Grand potential of free fermions on the dual martini lattice at T = 1

The infinite dual martini lattice has sites A and B in each cell (r₁,r₂). The bonds are A–A(1,0), A–A(0,1), A–A(1,−1), A–B, A–B(−1,0), A–B(0,−1) and their translates, where a bare letter means cell 0. Spinless fermions hop with the one-particle matrix h, whose elements are −1 on every bond, with site energies −1 measured from the chemical potential. With Boltzmann's constant 1, bound W = −1/2 − T ln 2 − Ω, where Ω is the grand potential per site.

Bounds are rounded outwards (lower ones down, upper ones up), and the gaps between them come from the printed numbers.

Over h's eigenvalues ε, Ω = ⟨ε⟩/2 − T⟨ln 2cosh(ε/2T)⟩. So W is the mean of g(x) = ln cosh((1/2)√x) over the spectrum of x = h². As a sum of T ln(1 + x/ν²) over Matsubara frequencies ν, g has derivatives of alternating sign. The absolute entries of h map the site weights (2, 1) to (17, 7), at most 17/2 times as much, so x ≤ 289/4.

Summing the squares in a row of hᵏ gives the diagonal of h²ᵏ.
At A, h²: 10×1² = 10; h⁴: 10² + 6×5² + 3×4² + 9×2² + 12×1² = 346; h⁶: 52² + 6×37² + 3×24² + 6×16² + 3×14² + 6×11² + 6×9² + 18×3² + 3×2² + 12×1² = 16168; h⁸: 346² + 6×253² + 3×150² + 6×138² + 3×104² + 6×100² + 6×73² + 12×37² + 6×33² + 3×24² + 6×19² + 6×16² + 9×6² + 18×4² + 6×3² + 12×1² = 839026.
At B, h²: 4×1² = 4; h⁴: 4×4² + 3×2² + 12×1² = 88; h⁶: 3×24² + 16² + 3×14² + 6×9² + 6×8² + 6×3² + 9×2² + 12×1² = 3544; h⁸: 3×150² + 3×104² + 88² + 6×73² + 6×55² + 6×33² + 3×24² + 6×22² + 6×16² + 6×14² + 3×6² + 6×4² + 18×3² + 12×1² = 172072.

For k = 0, 1, …, the moments mₖ = ⟨xᵏ⟩ begin 1, 7, 217, 9856, 505549, 27608362, 1568373712, 91561313032. The means of (289/4 − x)xᵏ begin 261/4, 1155/4, 23289/4, 206547, 35670213/4, 852660885/2.

A Gauss, Radau or Lobatto rule replaces the spectrum by a few weighted nodes with the same moments up to order K, fixing none, one or both ends of x's range as nodes. The others are the roots of a polynomial that is orthogonal under the weight which vanishes at those ends. The rule integrates a Hermite interpolant of g, whose remainder has one sign, so rules with a node at 0 give lower bounds and the others upper bounds.
K = 1: Lobatto gives (261/289) g(0) + (28/289) g(289/4), so W ≥ 0.344.
   Gauss gives g(7), so W ≤ 0.699.
K = 2: Radau gives (24/31) g(0) + (7/31) g(31), so W ≥ 0.472.
   Radau gives 0.9620 g(385/87) + 0.03796 g(289/4) ≈ 0.456 + 0.135, so W ≤ 0.591.
K = 3: Lobatto gives 0.7049 g(0) + 0.27493 g(1109/55) + 0.02016 g(289/4) ≈ 0 + 0.4298 + 0.0717, so W ≥ 0.501.
   Gauss, from the roots of 8x² − 397x + 1043, gives 0.90429 g(2.7833) + 0.09571 g(46.84) ≈ 0.28373 + 0.26128, so W ≤ 0.546.
K = 4: Radau, from the roots of 1043x² − 66671x + 598257, gives 0.5982 g(0) + 0.33889 g(10.797) + 0.062890 g(53.125) ≈ 0 + 0.3343 + 0.1856, so W ≥ 0.519.
   Radau, from the roots of 527156x² − 20970697x + 45763291, gives 0.8771 g(2.317) + 0.1125 g(37.46) + 0.01042 g(289/4) ≈ 0.233 + 0.267 + 0.037, so W ≤ 0.537.
K = 5: Lobatto, from the roots of x² − 53.313x + 359.67, gives 0.5348 g(0) + 0.38141 g(7.9242) + 0.077373 g(45.389) + 0.006446 g(289/4) ≈ 0 + 0.29465 + 0.20710 + 0.02293, so W ≥ 0.5246.
   Gauss, from the roots of 835079x³ − 71035419x² + 1355135150x − 2301798751, gives 0.83825 g(1.8797) + 0.1210 g(25.36) + 0.04074 g(57.83) ≈ 0.1832 + 0.2216 + 0.1267, so W ≤ 0.5315.

Gaps are relative to the last row's midpoint, W ≈ 0.529, and some odd K are skipped.
K | W ≥ | W ≤ | gap/W
6 | 0.5276 | 0.5303 | 0.51%
7 | 0.5283 | 0.5296 | 0.25%
8 | 0.52882 | 0.52930 | 0.091%
10 | 0.529008 | 0.529099 | 0.017%
12 | 0.529040 | 0.529058 | 0.0034%
14 | 0.5290464 | 0.5290499 | 0.00066%
16 | 0.52904766 | 0.52904835 | 0.00013%
17 | 0.52904780 | 0.52904812 | 6.0×10⁻⁵%
These rules and 20 exact moments took 0.2 s. The high-temperature series begins 7/8 − 217/192 + 154/45 − 8594333/645120 ≈ −10.16, with growing terms. Over a range of T, K = 8 gives:
T | W ≥ | W ≤
4 | 0.203792 | 0.203793
2 | 0.352462 | 0.352464
1 | 0.52882 | 0.52930
1/2 | 0.691 | 0.702
1/4 | 0.800 | 0.842

Now reverse the hopping's sign on the A–B(0,−1) bonds.
At A, h²: 10×1² = 10; h⁴: 10² + 2×5² + 4×3² + 9×2² + 12×1² = 234; h⁶: 36² + 2×29² + 4×27² + 2×14² + 4×12² + 2×11² + 2×8² + 4×7² + 6² + 4×5² + 4² + 14×3² + 3×2² + 18×1² = 7736.
At B, h²: 4×1² = 4; h⁴: 4² + 3×2² + 12×1² = 40; h⁶: 2×14² + 8² + 6² + 4×5² + 3×4² + 2×3² + 5×2² + 18×1² = 696.
The moments become 1, 7, 137, 4216, 157069, 6384242, …, first differing at m₂. With the same K for both models, it takes K = 3 to prove that this lowers Ω, by W ≥ 0.567 against the old bound, W ≤ 0.546.